A one-dimensional cluster A₂BC with contact forces

The real line holds two bosons A of mass 4, one particle B of mass 1 and a fixed centre C. H = Σpᵢ²/2mᵢ + Σgᵢⱼδ(xᵢ − xⱼ) over six pairs (ħ = 1), where g(AA) = −1, g(AB) = −3, g(AC) = −1 and g(BC) = −2. Is A₂BC stable, and where is the bottom E of its spectrum?

Decimal bounds, including those on the margin of stability, are rounded outwards (lower ones down, upper ones up). Percentages come from the printed bounds.

A pair of reduced mass μ has the cusp exp(−κ|x|), with κ = −μg: κ(AA) = 1 × 2 = 2, κ(AB) = 3 × 4/5 = 12/5, κ(AC) = 1 × 4 = 4 and κ(BC) = 2 × 1 = 2. So A₂ is bound at −½ × 2 × 1 = −1, AB is bound at −½ × 12/5 × 3 = −18/5, AC is bound at −½ × 4 × 1 = −2 and BC is bound at −½ × 2 × 2 = −2.

Share each particle's kinetic energy equally among its attractive pairs (three for A, three for B), which then have reduced masses μ(AA) = 6, μ(AB) = 12/5, μ(AC) = 12 and μ(BC) = 3. That gives E ≥ −Σμg²/2 = −213/5 = −42.6000.

Barta: E is at least the least Hψ/ψ of any positive ψ. The product ψ of the six cusps cancels every δ, and decays in each gap at the rate a = Σκ of the pairs spanning it. With vᵢ = −∂ᵢ ln ψ/mᵢ, the six orderings up to reflection have
ordering | a | v | Hψ/ψ = −Σ½mv² | probability, rounded to sum to 1
AABC | 42/5, 64/5, 10 | −21/10, −11/10, 14/5, 0 | −441/50 − 121/50 − 98/25 = −379/25 | 0.1177
AACB | 42/5, 64/5, 34/5 | −21/10, −11/10, 0, 34/5 | −441/50 − 121/50 − 578/25 = −859/25 | 0.1731
ABAC | 42/5, 52/5, 10 | −21/10, −2, 1/10, 0 | −441/50 − 2 − 1/50 = −271/25 | 0.1449
ABCA | 42/5, 52/5, 42/5 | −21/10, −2, 0, 21/10 | −441/50 − 2 − 441/50 = −491/25 | 0.1724
ACAB | 42/5, 52/5, 34/5 | −21/10, 0, 9/10, 34/5 | −441/50 − 81/50 − 578/25 = −839/25 | 0.2130
BAAC | 34/5, 52/5, 10 | −34/5, −9/10, 1/10, 0 | −578/25 − 81/50 − 1/50 = −619/25 | 0.1789
The least value, in AACB, proves E ≥ −859/25 = −34.3600. The probabilities go as 1/Πa, and averaging with their unrounded values gives E ≤ −24.2670.

The v need not be a gradient. Squaring ∂ᵢ + mᵢvᵢ proves E ≥ −max Σ½mv² whenever the separation speeds of two neighbours, before and after their exchange, add up to at least −2g: 2 for AA, 6 for AB, 2 for AC and 4 for BC. The centre C keeps v = 0. The optimum rounds to this, with v reversed and negated in mirror images.
ordering | v | Σ½mv²
AABC | −2.94, −1.94, 1.35, 0 | 25.72565
AACB | −2.12, −1.12, 0, 5.35 | 25.80885
ABAC | −3.32, −2.72, −0.01, 0 | 25.7442
ABCA | −2.82, −2, 0, 1.99 | 25.825
ACAB | −1.71, 0, 0.88, 6.06 | 25.7588
BAAC | −6.69, −1.29, −0.29, 0 | 25.87445
In ACAB, for instance, AC has 1.71 + 0.29 = 2 with CAAB, CA has 0.88 + 1.12 = 2 with AACB and AB has 5.18 + 0.82 = 6 with ACBA. Hence E ≥ −25.87445.

For an upper bound, let the rate in a gap depend freely on the two groups that it separates: a = 9.1 for A–ABC, 6.1 for B–A₂C, 12.5 for C–A₂B, 14.2 for A₂–BC and 11.2 for AB–AC.
ordering | probability | v | Σ½mv² | contacts Σga
AABC | 0.0948 | −2.275, −1.275, 1.7, 0 | 15.05 | −9.1 − 42.6 − 25 = −76.7
AACB | 0.1943 | −2.275, −1.275, 0, 6.1 | 32.21 | −9.1 − 14.2 − 12.2 = −35.5
ABAC | 0.1202 | −2.275, −2.1, −0.325, 0 | 12.77 | −27.3 − 33.6 − 12.5 = −73.4
ABCA | 0.1651 | −2.275, −2.1, 0, 2.275 | 22.91 | −27.3 − 22.4 − 9.1 = −58.8
ACAB | 0.2463 | −2.275, 0, 1.275, 6.1 | 32.21 | −9.1 − 11.2 − 18.3 = −38.6
BAAC | 0.1793 | −6.1, −1.275, −0.325, 0 | 22.07 | −18.3 − 11.2 − 12.5 = −42
The unrounded entries give E ≤ −24.8472, and sums of 3, 8 and 24 such functions, with identical particles told apart and then symmetrized, give −24.9201, −25.1154 and −25.2014 (1.4 s).

Against E ≤ −25.2014, relative gaps are 69% for shared kinetic energy, 36% for Barta and 2.4% for the unrounded v, whose bound is −25.7961 (20 ms). Uncertified, the optimum's multipliers (and the trial state) give probability 0.304 (0.268) to ACAB, 0.225 (0.208) to AACB and 0.163 (0.171) to ABCA, the trial state's three likeliest orderings, while ⟨δ⟩ is 4.59 (4.68) for AA, 4.21 (4.03) for AB, 6.30 (6.45) for AC and 4.58 (4.31) for BC.

The same bound on the fragments gives thresholds of at least −11.3169 for C + A₂B, at least −10.9343 for A + ABC, at least −6.7600 for B + A₂C, −28/5 for AB + AC and −3 for A₂ + BC. So A₂BC is stable, by at least 13.8845, or about 55% of |E|.